Frustrating spins 1/2 on a 12-site fragment of the face-centred cubic lattice

All 12 sites have spin s = 1/2. H = Σ J Sᵢ·Sⱼ over 18 bonds:
J = 2 on 3–6, 4–5, 4–7, 6–7, 6–9, 7–10, 8–9, 8–11, 9–12
J = 1 on 1–3, 2–3
J = x on 1–2, 4–6, 5–7, 6–8, 7–9, 9–11, 10–12
As x rises from 0, bound the first point x* at which the ground state's total spin changes.

Bounds are rounded outwards (lower ones down, upper ones up), and the intercepts and slopes of the states' lines are rounded up. Percentages come from the printed bounds.

Write H = A + xB. For x ≤ 0, Lieb–Mattis applies to the sublattices {1,2,4,6,8,10,12} and {3,5,7,9,11}, of spins 7×1/2 = 7/2 and 5×1/2 = 5/2, so S = 1. Let E be the lowest energy with S = 1, and F that of the other 6 sectors. Certified diagonalization (<0.1 s) gives, at x = 0:
S | multiplets | energy ≥ | slope ⟨B⟩ ≤
0 | 132 | −8.388 | −0.123
1 | 297 | −8.782 | 0.966
2 | 275 | −7.486 | 1.229
3 | 154 | −6.017 | 1.131
4 | 54 | −3.547 | 1.176
The 2 sectors left out have energy ≥ 0.084.

Split B into solvable pieces, with S(…) summing spins:
  S₆·S(4,8) ≥ −(1/2)×(1 + 1) = −1
  0.5 S₇·S(5,9) ≥ −0.5×(1/2)×(1 + 1) = −0.5; likewise S₉·S(7,11)
  S₁·S₂ ≥ −(1/2)×(1/2 + 1) = −0.75
  0.5 S₅·S₇ ≥ −0.5×(1/2)×(1/2 + 1) = −0.375; likewise S₉·S₁₁
  S₁₀·S₁₂ ≥ −(1/2)×(1/2 + 1) = −0.75
Pairs in several pieces get their full J: 2×0.5 = 1 on 5–7, 7–9 (and pairs equivalent by symmetry). So B ≥ −1 − 2×0.5 − 0.75 − 2×0.375 − 0.75 = −4.25. By Weyl, F ≥ −8.388 − 4.25x while E's state at x = 0 gives E ≤ −8.781 + 0.966x, so x* ≥ 0.393/5.216 ≥ 0.0753.

E and F are concave, so they lie above their chords and below their states' lines ⟨A⟩ + x⟨B⟩. The spin holds while one of E's lines is under F's chords, and has changed once one of F's lines is under E's chords. A coarse scan first finds the spin changed at x = 0.5, so start there.
x = 0.5: E ≥ −8.396 with line −8.667 + 0.544x, and F ≥ −8.542 (S = 0) with line −8.282 − 0.518x.
  −8.667 + 0.544x minus F's chord is −0.279 at 0 and 0.147 at 0.5, so x* ≥ 0.5×0.279/0.426 ≥ 0.327.
  −8.282 − 0.518x minus E's chord is 0.5 at 0 and −0.145 at 0.5, so x* ≤ 0.5×0.5/0.645 ≤ 0.388.
x = 0.35: E ≥ −8.489 with line −8.73 + 0.692x, and F ≥ −8.475 (S = 0) with line −8.339 − 0.384x.
  [0, 0.35] is safe: at worst, at 0.35, −8.487 < −8.475.
  −8.73 + 0.692x minus F's chord is −0.0128 at 0.35 and 0.158 at 0.5, so x* ≥ 0.35 + 0.15×0.0128/0.1708 ≥ 0.3612.
  −8.339 − 0.384x minus E's chord is 0.0156 at 0.35 and −0.135 at 0.5, so x* ≤ 0.35 + 0.15×0.0156/0.1506 ≤ 0.3656.
x = 0.368: E ≥ −8.4763 with line −8.7245 + 0.675x, and F ≥ −8.4815 (S = 0) with line −8.3341 − 0.4001x.
  −8.7245 + 0.675x minus F's chord is −0.01325 at 0.35 and 0.0054 at 0.368, so x* ≥ 0.35 + 0.018×0.01325/0.01865 ≥ 0.3627.
  −8.3341 − 0.4001x minus E's chord is 0.014865 at 0.35 and −0.0050368 at 0.368, so x* ≤ 0.35 + 0.018×0.014865/0.0199018 ≤ 0.3635.

So 0.3627 ≤ x* ≤ 0.3635. The width is 0.22% of the lower end, and Weyl's bound reached 21% of that end. To first order in x, S = 0 would cross at (−8.388 + 8.782)/(0.966 + 0.123) ≈ 0.362. Classical spins start to cant near 0.323. Further diagonalization finds a ground state with S = 0 at x = 0.365, 0.5, 1, 1.5 and 2; S = 1 at x = 3, 5 and 10.